How much do the electrons of Re⁹⁺ repel?

The rhenium ion Re⁹⁺ has 66 electrons and a fixed nucleus, with H = Σᵢ(−½∇ᵢ² − 75/rᵢ) + W (continuum, nonrelativistic, atomic units), where W sums 1/rᵢⱼ over 2145 pairs. Bound ⟨W⟩ and ⟨Σ1/rᵢ⟩ in an exact ground state, of energy E.

Bounds are rounded outwards (lower ones down, upper ones up). The gap and percentages come from the printed numbers.

The Hartree–Fock determinant [Kr] 4d¹⁰ 4f¹⁴ 5s² 5p⁴ ³P gives E ≤ −15762. So for any number t, a lower bound L on H + tW gives, in the ground state, t⟨W⟩ ≥ L − E ≥ L + 15762. Smearing the 66 electrons to Gaussians of width s lowers their repulsion, and their difference from a screening charge (charges q shaped like exp(−r²/a²)) has a positive Coulomb energy. Dropping that square gives Onsager's inequality W ≥ Σᵢu(rᵢ) − D, with u(r) = maxₛ[Σq erf(r/√(a² + s²))/r − 1/(√(2π)s)] and D = ΣΣqq′/√(π(a² + a′²)). That leaves independent electrons, whose lowest levels we add up. At t = 0, (q, a) = (3.6, 0.028), (13.7, 0.1), (26.5, 0.3), (21.7, 0.64) gives D ≤ 5922.93 (the unrounded sum of self-energies near 185, 749, 934, 294 and cross terms near 536, 357, 138, 1295, 518, 918). At a few radii, with one term for each Gaussian and the smeared electron's self-energy last, adding the terms as rounded:

r | best s | u(r) | screened charge 75 − ru
0.01 | 0.014 | 125 + 153 + 100 + 38 − 28 = 388 | 71.1
0.03 | 0.019 | 95 + 148 + 99 + 38 − 21 = 359 | 64.2
0.1 | 0.039 | 35.9 + 111.3 + 95.4 + 37.9 − 10.2 = 270.3 | 48.0
0.3 | 0.092 | 12.0 + 45.6 + 72.8 + 35.3 − 4.3 = 161.4 | 26.6
1 | 0.32 | 3.60 + 13.70 + 26.47 + 20.66 − 1.25 = 63.18 | 11.8
3 | 1.3 | 1.20 + 4.56 + 8.82 + 7.21 − 0.31 = 21.48 | 10.6

Lower bounds on the filled levels of −½∇² − 75/r + u are 1s² −2439.39, 2s² −410.92, 2p⁶ −395.82, 3s² −100.08, 3p⁶ −92.78, 3d¹⁰ −78.80, 4s² −25.47, 4p⁶ −22.31, 4d¹⁰ −16.43, 4f¹⁴ −8.59, 5s² −8.30, 5p⁴ −7.23, so E ≥ −10135.26 − 5922.93 ≥ −16059. That gap, 297 or 1.9% of the upper bound's size, gets divided by t, so t can't be small, while a large t distorts the atom.

The ground state's kinetic energy is |E| (virial theorem), so rescaling it gives the sharper 2|E| − t⟨W⟩ ≤ 2√(|E||L|). As |E| − √(|E||L|) grows with |E| here, 15762 may stand for |E|. The table shows both versions.

t | L | ⟨W⟩, plain | ⟨W⟩, rescaled
−1 | −23175 | ≤ 7413 | ≤ 6701
−0.95 | −22750 | ≤ 7356 | ≤ 6683
−0.7 | −20727 | ≤ 7093 | ≤ 6609
−0.5 | −19238 | ≤ 6952 | ≤ 6606
−0.3 | −17870 | ≤ 7027 | ≤ 6807
−0.2 | −17233 | ≤ 7355 | ≤ 7191
−0.1 | −16628 | ≤ 8660 | ≤ 8545
0.07 | −15682 | ≥ 1142 | ≥ 1144
0.15 | −15279 | ≥ 3220 | ≥ 3245
0.2 | −15046 | ≥ 3580 | ≥ 3621
0.3 | −14621 | ≥ 3803 | ≥ 3874
0.5 | −13914 | ≥ 3696 | ≥ 3811
0.7 | −13322 | ≥ 3485 | ≥ 3632

At t = −0.5, with u and D multiplied by 0.5, (q, a) = (2.8, 0.024), (11.6, 0.081), (32.2, 0.23), (19.2, 0.44) gives 0.5D ≤ 3816.21 (the unrounded sum of self-energies near 65.2, 331, 899, 167 and cross terms near 217, 220, 68.8, 864, 281, 703) and, per electron, the lower bounds 1s² −2597.67, 2s² −532.56, 2p⁶ −524.05, 3s² −187.32, 3p⁶ −182.66, 3d¹⁰ −173.78, 4s² −87.26, 4p⁶ −84.78, 4d¹⁰ −80.06, 4f¹⁴ −73.52, 5s² −50.02, 5p⁴ −48.73, so H + tW ≥ −15421.20 − 3816.21 ≥ −19238. Hence ⟨W⟩ ≤ 2(15762 − √(15762 × 19238))/(−0.5) ≤ 6606.

At t = 0.3, with u and D multiplied by 1.3, (q, a) = (4.3, 0.031), (16.1, 0.12), (23.2, 0.38), (15, 1.2) gives 1.3D ≤ 5617.71 (the unrounded sum of self-energies near 309, 1120, 735, 97.2 and cross terms near 819, 384, 78.8, 1375, 294, 406) and, per electron, the lower bounds 1s² −2383.51, 2s² −374.59, 2p⁶ −356.12, 3s² −81.06, 3p⁶ −72.70, 3d¹⁰ −56.78, 4s² −15.71, 4p⁶ −12.52, 4d¹⁰ −6.82, 5s² −1.65, 5p⁶ −0.77, 4f¹² −0.08, so H + tW ≥ −9002.66 − 5617.71 ≥ −14621. Hence ⟨W⟩ ≥ 2(15762 − √(15762 × 14621))/0.3 ≥ 3874.

So 3874 ≤ ⟨W⟩ ≤ 6606, around the determinant's 5677. The width is 48% of that value and 9.2 times the energy gap, and rescaling removed 13% of the plain interval. The virial theorem also gives 75⟨Σ1/rᵢ⟩ = ⟨W⟩ + 2|E|, so ⟨Σ1/rᵢ⟩ is between (3874 + 31524)/75 ≥ 471 and (6606 + 32118)/75 ≤ 517. The determinant has 2 × 74.5 + 2 × 17.5 + 6 × 17.5 + 2 × 6.7 + 6 × 6.7 + 10 × 6.6 + 2 × 2.9 + 6 × 2.8 + 10 × 2.6 + 14 × 2.2 + 2 × 1.2 + 4 × 1.1 ≈ 495, subshell by subshell. The ratio of repulsion to nuclear attraction, ⟨W⟩/(⟨W⟩ + 2|E|), lies between 0.107 and 0.174.